Contact wells on a network of wires

(a) A network has the vertices A, B, C, D, E, wires of lengths AB = 1, BC = 1, CD = 1, AE = 2 and BD = 1, and two infinite leads at A, two infinite leads at C, one infinite lead at D and one infinite lead at E. A continuous ψ on it has the energy ∫ψ′² − Σgᵢψ(i)², with g = (1/2, 1, 3, 1/2, −3/2) at the vertices. Enclose the lowest energy E₀.
(b) As in (a), with g = (1/2, 1, 3, 2, −3/2).
(c) As in (a), with g = (1/2, 1, 3, 3, −3/2).

Bounds are rounded outwards (lower ones down, upper ones up). Gaps and percentages come from the rounded numbers as printed.

(a) At fixed values v on the wells, the least ∫(ψ′² + κ²ψ²) is κv·Mv. A stretch of length L adds coth κL to M's diagonal at both ends and −1/sinh κL between them, and a half-line adds 1. So E₀ ≥ −κ² exactly when κM − diag g ≥ 0, and as no off-diagonal entry is positive it is enough that κ(Mv)ᵢ ≥ gᵢvᵢ for one positive v. Rational e^κ makes M rational.

κ = ln 3 gives (coth, 1/sinh) = (5/4, 3/4) for L = 1 and (41/40, 9/40) for L = 2. With v = (1, 1, 1, 1, 1),
  (33/10) ln 3 ≥ 1/2, as (Mv)₁ = 171/40 − 3/4 − 9/40 = 33/10
  (3/2) ln 3 ≥ 1, as (Mv)₂ = −3/4 + 15/4 − 3/4 − 3/4 = 3/2
  3 ln 3 ≥ 3, as (Mv)₃ = −3/4 + 9/2 − 3/4 = 3
  2 ln 3 ≥ 1/2, as (Mv)₄ = −3/4 − 3/4 + 7/2 = 2
  (9/5) ln 3 ≥ −3/2, as (Mv)₅ = −9/40 + 81/40 = 9/5
so E₀ ≥ −ln²3 > −1.207.

κ = ln(9/4) gives (coth, 1/sinh) = (97/65, 72/65) for L = 1 and (6817/6305, 2592/6305) for L = 2. With v = (3, 8, 13, 7, 1),
  (28044/6305) ln(9/4) ≥ 3/2, as (Mv)₁ = 86508/6305 − 576/65 − 2592/6305 = 28044/6305
  (672/65) ln(9/4) ≥ 8, as (Mv)₂ = −216/65 + 2328/65 − 72/5 − 504/65 = 672/65
  (3132/65) ln(9/4) ≥ 39, as (Mv)₃ = −576/65 + 324/5 − 504/65 = 3132/65
  (301/65) ln(9/4) ≥ 7/2, as (Mv)₄ = −576/65 − 72/5 + 1813/65 = 301/65
  (5346/6305) ln(9/4) ≥ −3/2, as (Mv)₅ = −7776/6305 + 13122/6305 = 5346/6305
so E₀ ≥ −ln²(9/4) > −0.658.

κ = ln(11/5) gives (coth, 1/sinh) = (73/48, 55/48) for L = 1 and (7633/7008, 3025/7008) for L = 2. Then v = (1, 3, 5, 3, 0) has Mv = (2739/2336, 27/8, 55/3, 71/24, −3025/7008), and κv·Mv = (2739/2336 + 81/8 + 275/3 + 71/8) ln(11/5) < 1/2 + 9 + 75 + 9/2 = Σgv². So E₀ ≤ −ln²(11/5) < −0.621.

So −0.658 ≤ E₀ ≤ −0.621, a gap of 5.8% of |E₀|. Numerically (uncertified) E₀ ≈ −0.6369. On the same scale the lower bounds −1.207 and −0.658 miss it by 90% and 3.3%, and the upper by 2.5%.

(b) κ = ln(8/3) gives (coth, 1/sinh) = (73/55, 48/55) for L = 1 and (4177/4015, 1152/4015) for L = 2. With v = (1, 3, 4, 4, 1),
  (5872/4015) ln(8/3) ≥ 1/2, as (Mv)₁ = 17536/4015 − 144/55 − 1152/4015 = 5872/4015
  (45/11) ln(8/3) ≥ 3, as (Mv)₂ = −48/55 + 657/55 − 192/55 − 192/55 = 45/11
  (688/55) ln(8/3) ≥ 12, as (Mv)₃ = −144/55 + 1024/55 − 192/55 = 688/55
  (468/55) ln(8/3) ≥ 8, as (Mv)₄ = −144/55 − 192/55 + 804/55 = 468/55
  (128/73) ln(8/3) ≥ −3/2, as (Mv)₅ = −1152/4015 + 8192/4015 = 128/73
so E₀ ≥ −ln²(8/3) > −0.963.

κ = ln(5/2) gives (coth, 1/sinh) = (29/21, 20/21) for L = 1 and (641/609, 200/609) for L = 2. Then v = (0, 2, 3, 3, 0) has Mv = (−40/21, 18/7, 200/21, 137/21, 0), and κv·Mv = (36/7 + 200/7 + 137/7) ln(5/2) < 4 + 27 + 18 = Σgv². So E₀ ≤ −ln²(5/2) < −0.839.

So −0.963 ≤ E₀ ≤ −0.839, a gap of 14% of |E₀|. Numerically (uncertified) E₀ ≈ −0.8691. On the same scale the lower bound misses it by 11%, and the upper by 3.5%.

(c) κ = ln 4 gives (coth, 1/sinh) = (17/15, 8/15) for L = 1 and (257/255, 32/255) for L = 2. With v = (1, 1, 1, 1, 1),
  (296/85) ln 4 ≥ 1/2, as (Mv)₁ = 352/85 − 8/15 − 32/255 = 296/85
  (9/5) ln 4 ≥ 1, as (Mv)₂ = −8/15 + 17/5 − 8/15 − 8/15 = 9/5
  (16/5) ln 4 ≥ 3, as (Mv)₃ = −8/15 + 64/15 − 8/15 = 16/5
  (11/5) ln 4 ≥ 3, as (Mv)₄ = −8/15 − 8/15 + 49/15 = 11/5
  (32/17) ln 4 ≥ −3/2, as (Mv)₅ = −32/255 + 512/255 = 32/17
so E₀ ≥ −ln²4 > −1.922.

κ = ln(10/3) gives (coth, 1/sinh) = (109/91, 60/91) for L = 1 and (10081/9919, 1800/9919) for L = 2. With v = (1, 2, 2, 3, 1),
  (26920/9919) ln(10/3) ≥ 1/2, as (Mv)₁ = 41800/9919 − 120/91 − 1800/9919 = 26920/9919
  (42/13) ln(10/3) ≥ 2, as (Mv)₂ = −60/91 + 654/91 − 120/91 − 180/91 = 42/13
  (500/91) ln(10/3) ≥ 6, as (Mv)₃ = −120/91 + 800/91 − 180/91 = 500/91
  (687/91) ln(10/3) ≥ 9, as (Mv)₄ = −120/91 − 120/91 + 927/91 = 687/91
  (200/109) ln(10/3) ≥ −3/2, as (Mv)₅ = −1800/9919 + 20000/9919 = 200/109
so E₀ ≥ −ln²(10/3) > −1.450.

κ = ln 3 gives (coth, 1/sinh) = (5/4, 3/4) for L = 1 and (41/40, 9/40) for L = 2. Then v = (1, 3, 4, 6, 0) has Mv = (81/40, 3, 45/4, 63/4, −9/40), and κv·Mv = (81/40 + 9 + 45 + 189/2) ln 3 < 1/2 + 9 + 48 + 108 = Σgv². So E₀ ≤ −ln²3 < −1.206.

So −1.450 ≤ E₀ ≤ −1.206, a gap of 20% of |E₀|. Numerically (uncertified) E₀ ≈ −1.2221. On the same scale the lower bounds −1.922 and −1.450 miss it by 57% and 19%, and the upper by 1.3%.